Sharing the kinetic energy among the terms of the potential 2√r + r⁶

In the continuum in three dimensions, H = −∇² + V(r) (ħ = 1, mass ½), with V(r) = 2√r + r⁶. Bound the lowest level E for ℓ = 0, ℓ = 1 and ℓ = 3 by splitting H into two one-term problems. Errors, in brackets, are relative to the kinetic energy.

Bounds are rounded outwards (lower ones down, upper ones up), and the scaled levels ε are rounded down. Errors come from the printed numbers.

Give each term a share x of T = −∇². The lowest level of a sum is at least the sum of the lowest levels, which by scaling are 2^(4/5) x^(1/5) ε for 2√r and x^(3/4) ε for r⁶. Each ε is the level for coefficients of unit size. It depends on λ, where the centrifugal term is (λ² − ¼)/r². Validated node counts bound ε from below. The best shares make ⟨T⟩ equal in the pieces' own ground states. Next, λ²/r² can have its own shares y, so that a piece's kinetic part is proportional to x(−d²/dr² − 1/(4r²)) + yλ²/r², and its own λ is λ√(y/x). The best y make the pieces agree on ⟨1/r²⟩ too. Moments are uncertified, as is a piece's slack, which is its energy in the true state minus its lowest level. Errors are measured from the middle of the true level's interval.

For ℓ = 0, λ = 0.5, and the true level has 6.0705 < E < 6.0706, ⟨T⟩ ≈ 3.37 and ⟨1/r²⟩ ≈ 3.98. With ε = 1.83339 and 4.33859, equal shares give 2.779 + 2.580, or E ≥ 5.35 (21%), and ⟨T⟩ ≈ 1.11 and 3.87. Shares 0.125 and 0.875 give 2.1060 + 3.9251, or E ≥ 6.031 (1.2%), with ⟨T⟩ ≈ 3.37 and 3.36, and ⟨1/r²⟩ ≈ 5.13 and 3.82. With both kinds of share:
term | x | y | own λ | ε | level | ⟨1/r²⟩ | share of slack
2√r | 0.095 | 0.201 | 0.72729 | 1.95431 | 2.1250 | 4.00 | 91%
r⁶ | 0.905 | 0.799 | 0.46981 | 4.22735 | 3.9224 | 4.01 | 9%
This sums to E ≥ 6.047 (0.70%), so y removes 40% of the error. The radial function exp(−½(r/b)²) has ⟨H⟩ ≈ 1.5/b² + 2.0741√b + 13.125b⁶. At b = 0.654 that is 3.507 + 1.677 + 1.027, so E ≤ 6.22 (4.4%). The radial function exp(−½(r/b)^2.6) has ⟨H⟩ ≈ 2.23058/b² + 1.91365√b + 3.41934b⁶. At b = 0.812 that is 3.3830 + 1.7244 + 0.9801, so E ≤ 6.088 (0.52%).

For ℓ = 1, λ = 1.5, and the true level has 10.40426 < E < 10.40427, ⟨T⟩ ≈ 6.47 and ⟨1/r²⟩ ≈ 1.56. With ε = 2.30049 and 8.46549, equal shares give 3.487 + 5.034, or E ≥ 8.52 (29%), and ⟨T⟩ ≈ 1.39 and 7.55. Shares 0.0734 and 0.9266 give 2.3757 + 7.9951, or E ≥ 10.370 (0.53%), with ⟨T⟩ ≈ 6.47 and 6.47, and ⟨1/r²⟩ ≈ 1.87 and 1.54. With both kinds of share:
term | x | y | own λ | ε | level | ⟨1/r²⟩
2√r | 0.041 | 0.102 | 2.3659 | 2.61383 | 2.40247 | 1.56
r⁶ | 0.959 | 0.898 | 1.4515 | 8.24679 | 7.99188 | 1.56
This sums to E ≥ 10.3943 (0.15%), so y removes 71% of the error. The radial function r exp(−½(r/b)^2.7) has ⟨H⟩ ≈ 4.27857/b² + 2.14808√b + 6.96506b⁶. At b = 0.812 that is 6.4891 + 1.9357 + 1.9965, so E ≤ 10.422 (0.27%).

For ℓ = 3, λ = 3.5, and the true level has 21.06107 < E < 21.06108, ⟨T⟩ ≈ 14.3 and ⟨1/r²⟩ ≈ 0.848. With ε = 2.95445 and 18.9027, equal shares give 4.48 + 11.24, or E ≥ 15.7 (37%), and ⟨T⟩ ≈ 1.79 and 16.9. Shares 0.0372 and 0.9628 give 2.6632 + 18.3728, or E ≥ 21.036 (0.18%), with ⟨T⟩ ≈ 14.3 and 14.3, and ⟨1/r²⟩ ≈ 0.952 and 0.844. With both kinds of share:
term | x | y | own λ | ε | level | ⟨1/r²⟩
2√r | 0.016 | 0.0456 | 5.9087 | 3.53015 | 2.68807 | 0.848
r⁶ | 0.984 | 0.9544 | 3.4470 | 18.593 | 18.36943 | 0.848
This sums to E ≥ 21.0575 (0.025%), so y removes 86% of the error. The radial function r³ exp(−½(r/b)^2.7) has ⟨H⟩ ≈ 8.68689/b² + 2.442√b + 20.6113b⁶. At b = 0.779 that is 14.3149 + 2.1553 + 4.6061, so E ≤ 21.077 (0.11%).